Free energy of a spin-1/2 Heisenberg cluster on a wheel of 10 spokes

Quantum spins a, b, c, d, e, f, g, h, i, j, k of size 1/2 have H = ΣJ S·S′ = a·b + a·c + a·d + a·e + a·f + a·g + a·h + a·i + a·j + a·k − 2 (b·c + b·k + c·d + d·e + e·f + f·g + g·h + h·i + i·j + j·k). With ħ and Boltzmann's constant 1, bound F = −T ln Z at T = 2.

Bounds are rounded outwards (lower ones down, upper ones up), and the gaps between them come from the printed numbers.

There are 2¹¹ = 2048 states. With X = S(S + 1) = 3/4, the means mₙ of Hⁿ over them are m₁ = 0, m₂ = ΣJ²XX′/3 = (10×(3/4)² + 10×4×(3/4)²)/3 = 75/8 and, with ten triangles, m₃ = (2/3)ΣΠ(JX) − ΣJ³XX′/6 = (2/3)(−10×27/32) − (−315/8)/6 = 15/16. Exact integer traces give the next ones as 7815/32, 4875/64, 609135/64, 853545/128.

Adding angular momenta, a·(b + c + d + e + f + g + h + i + j + k) ≥ −3, −2 c·(b + d) ≥ −1, −2 k·(b + j) ≥ −1, −2 e·(d + f) ≥ −1, −2 g·(f + h) ≥ −1 and −2 i·(h + j) ≥ −1, so H ≥ −8. Likewise a·(b + c + d + e + f + g + h + i + j + k) ≤ 5/2, −2 c·(b + d) ≤ 2, −2 k·(b + j) ≤ 2, −2 e·(d + f) ≤ 2, −2 g·(f + h) ≤ 2 and −2 i·(h + j) ≤ 2, so H ≤ 25/2.

Z/2048 is the mean over the spectrum of φ(x) = exp(−(1/2)x), whose derivatives alternate in sign. A Gauss, Radau or Lobatto rule replaces the spectrum by a few weighted nodes with the same first K moments. It fixes none, one or both of those two ends as nodes, and the others are the roots of an orthogonal polynomial. By Hermite's remainder it overestimates Z if it has a node at −8, and otherwise underestimates it.
K = 2: Radau gives (75/587) φ(−8) + (512/587) φ(75/64) ≈ 6.976 + 0.485, so F ≥ −19.269.
   Radau gives (50/53) φ(−3/4) + (3/53) φ(25/2) ≈ 1.3726 + 0.0001, so F ≤ −15.882.
K = 3: Lobatto gives 0.08691 φ(−8) + 0.8899 φ(66/145) + 0.02322 φ(25/2) ≈ 4.745 + 0.709 + 4×10⁻⁵, so F ≥ −18.642.
   Gauss, from the roots of 40x² − 4x − 375, gives 0.50816 φ((1 − 11√31)/20) + 0.4918 φ((1 + 11√31)/20) ≈ 2.291 + 0.104, so F ≤ −16.996.
K = 4: Radau, from the roots of 1478x² − 3703x − 9690, gives 0.036378 φ(−8) + 0.64250 φ(−1.5978) + 0.3211 φ(4.103) ≈ 1.9862 + 1.4283 + 0.0413, so F ≥ −17.730.
   Radau, from the roots of 1165x² + 1550x − 9672, gives 0.39877 φ(−3.6224) + 0.5947 φ(2.292) + 0.006519 φ(25/2) ≈ 2.440 + 0.189 + 1×10⁻⁵, so F ≤ −17.182.
K = 5: Lobatto, from the roots of 34992x² − 41197x − 250566, gives 0.027814 φ(−8) + 0.55455 φ(−2.1513) + 0.4149 φ(3.329) + 0.002764 φ(25/2) ≈ 1.5186 + 1.6259 + 0.0785 + 5×10⁻⁶, so F ≥ −17.590.
   Gauss, from the roots of 2222x³ − 611x² − 57822x + 3645, gives 0.1878 φ(−4.998) + 0.6397 φ(0.06301) + 0.1725 φ(5.210) ≈ 2.286 + 0.620 + 0.013, so F ≤ −17.391.
K = 6: Radau, from the roots of x³ − 3.7619x² − 17.286x + 24.501, gives 0.01666 φ(−8) + 0.3330 φ(−3.411) + 0.5482 φ(1.203) + 0.1021 φ(5.970) ≈ 0.910 + 1.833 + 0.300 + 0.005, so F ≥ −17.479.
   Radau, from the roots of x³ + 1.57165x² − 23.5656x − 13.6905, gives 0.14020 φ(−5.4406) + 0.6116 φ(−0.5672) + 0.2472 φ(4.436) + 0.001048 φ(25/2) ≈ 2.1289 + 0.8121 + 0.0269 + 2×10⁻⁶, so F ≤ −17.424.

Twenty traces took 5 s. Gaps are relative to −T ln 2048 − F, which is 2.21 at the last row's midpoint, and K = 11 is skipped.
K | F ≥ | F ≤ | gap
6 | −17.479 | −17.424 | 2.5%
7 | −17.465 | −17.449 | 0.72%
8 | −17.4565 | −17.4531 | 0.15%
9 | −17.45564 | −17.45492 | 0.033%
10 | −17.45526 | −17.45511 | 0.0068%
12 | −17.4552140 | −17.4552098 | 0.00019%
13 | −17.45521310 | −17.45521252 | 2.6×10⁻⁵%
For the lower bound at K = 6, the bond-by-bond floor −25/2 gives −17.562.

The susceptibility has χT = tr M²e^(−H/T)/Z, with M = ΣSᶻ. The same rules bound that trace, on the spectrum weighted by M², and it is divided by the opposite bound on Z. The mean of M² over all states is ΣX/3 = 11/4, that of M²H is (2/9)ΣJXX′ = −5/4, and higher powers of H give 815/32, −2765/64, 90855/128, −537845/256. With K = 12:
T | F ≥ | F ≤ | χT ≥ | χT ≤
8 | −61.579 | −61.578 | 2.907 | 2.908
4 | −31.649 | −31.648 | 3.087 | 3.088
2 | −17.456 | −17.455 | 3.609 | 3.610
1 | −11.461 | −11.458 | 5.14 | 5.16
1/2 | −9.35 | −9.27 | 6.64 | 8.00